Three proposed lower bounds for three attracting masses, 1, 1 and 2

In the 3D continuum (ħ = 1), three particles with masses 1, 1 and 2 have
H = p₁²/2 + p₂²/2 + p₃²/4 − 2/r₁₂ − 5/r₁₃ − 2/r₂₃.
E is the bottom of the spectrum at zero total momentum, with no exchange symmetry imposed.
Test these claims.
(a) E is concave in the inverse masses and couplings, so they may be replaced by their means, 5/6 and 3. Hall and Post's bound then gives E ≥ −(9/8)·3²/(5/6).
(b) The local energy of exp(−r₁₂/2 − 5r₁₃/3 − 2r₂₃/3) is at least its value for a large triangle, where the 1/r terms vanish and no cosine exceeds 1: E ≥ (−1 − 25/3 − 4/3 − 10/3 − 4/3 − 20/9)/4.
(c) The local energy of exp(−r₁₂ − 10r₁₃/3 − 4r₂₃/3) is −32/3 − (10/3)·cos θ₁ − (4/3)·cos θ₂ − (20/9)·cos θ₃, with θᵢ the angle at i. A triangle's cosines sum to at most 3/2, at 60°, so E ≥ −32/3 − (10/3 + 4/3 + 20/9)/2.

Final and intermediate bounds are rounded outwards (lower ones down, upper ones up) unless marked otherwise, with their coefficients rounded in the safe direction. The gap comes from the printed bounds.

1. A trial state. Any state's mean energy bounds E from above. Put r₁₂ = x + y, r₁₃ = x + z, r₂₃ = y + z, with volume r₁₂r₁₃r₂₃ dx dy dz. For the weight exp(−αx − βy − γz), let Π = αβγ. In units of 1/Π³, the overlap (the integral of 1) is 2(α + β + γ)(αβ + αγ + βγ) − 4Π, and the integral of 1/r₁₂ is 2α²β² + (α + β + γ)Π. By parts, ψ = e^(−F) has ⟨p²⟩ = ⟨∇²F⟩/2. Take ψ = exp(−r₁₂/2 − 2r₁₃ − r₂₃).
ψ² has (α, β, γ) = (5, 3, 6), Π = 90 and overlap 2·14·63 − 4·90 = 1404. 1/r₁₂ gives 2·15² + 1260 = 1710, 1/r₁₃ gives 2·30² + 1260 = 3060 and 1/r₂₃ gives 2·18² + 1260 = 1908.
Then p₁² gives (1/2)·1710 + 2·3060 = 6975, p₂² gives (1/2)·1710 + 1908 = 2763 and p₃² gives 2·3060 + 1908 = 8028. The kinetic energy is (1/2)·6975 + (1/2)·2763 + (1/4)·8028 = 6876 and the net attraction is 2·1710 + 5·3060 + 2·1908 = 22536.
Multiplying the exponents by λ gives ⟨H⟩ ≤ 4.8975λ² − 16.051λ. At λ ≈ 1.639, E ≤ −16.051²/(4·4.8975) ≤ −13.15.

2. A bound that holds. Each of these momenta is conjugate to its pair's separation, and is squared using p₁ + p₂ + p₃ = 0:
k₁₂ = p₁/4 − 3p₂/4, k₁₂² = p₁²/4 + 3p₂²/4 − 3p₃²/16
k₁₃ = 2p₁/3 − p₃/3, k₁₃² = 2p₁²/3 − 2p₂²/9 + p₃²/3
k₂₃ = 0.78p₂ − 0.22p₃, k₂₃² = −0.1716p₁² + 0.78p₂² + 0.22p₃²
The kinetic energy is at least 0.424k₁₂² + 0.702k₁₃² + 0.433k₂₃², term by term:
p₁²: (1/4)·0.424 + (2/3)·0.702 − 0.1716·0.433 ≤ 1/2
p₂²: (3/4)·0.424 − (2/9)·0.702 + 0.78·0.433 ≤ 1/2
p₃²: −(3/16)·0.424 + (1/3)·0.702 + 0.22·0.433 ≤ 1/4
As ak² − g/r ≥ −g²/(4a), E ≥ −(4/0.424 + 25/0.702 + 4/0.433)/4 ≥ −13.58.

3. The claims.
(a) comes to −12.15, and is false: the trial state lies at least 1 below it. Concavity runs the other way: the symmetric system is the mean of the six relabellings of this one, so its energy is at least E.
(b) comes to −4.39 (rounded down), and is false: the trial state lies at least 8.76 below it. Those exponents are half the cusp values, so −1/r₁₂ − 5/(2r₁₃) − 1/r₂₃ is left over and the local energy has no lower bound.
(c) comes to −14.11 (rounded up). That's true, as E ≥ −13.58, but the argument fails. With unequal weights the equilateral triangle isn't the worst: the cosine terms reach 10/3 + 20/9 − 4/3 ≈ 4.222, not 3.444.

Result: −13.58 ≤ E ≤ −13.15. The gap is 3.3% of the trial state's total binding, 13.15.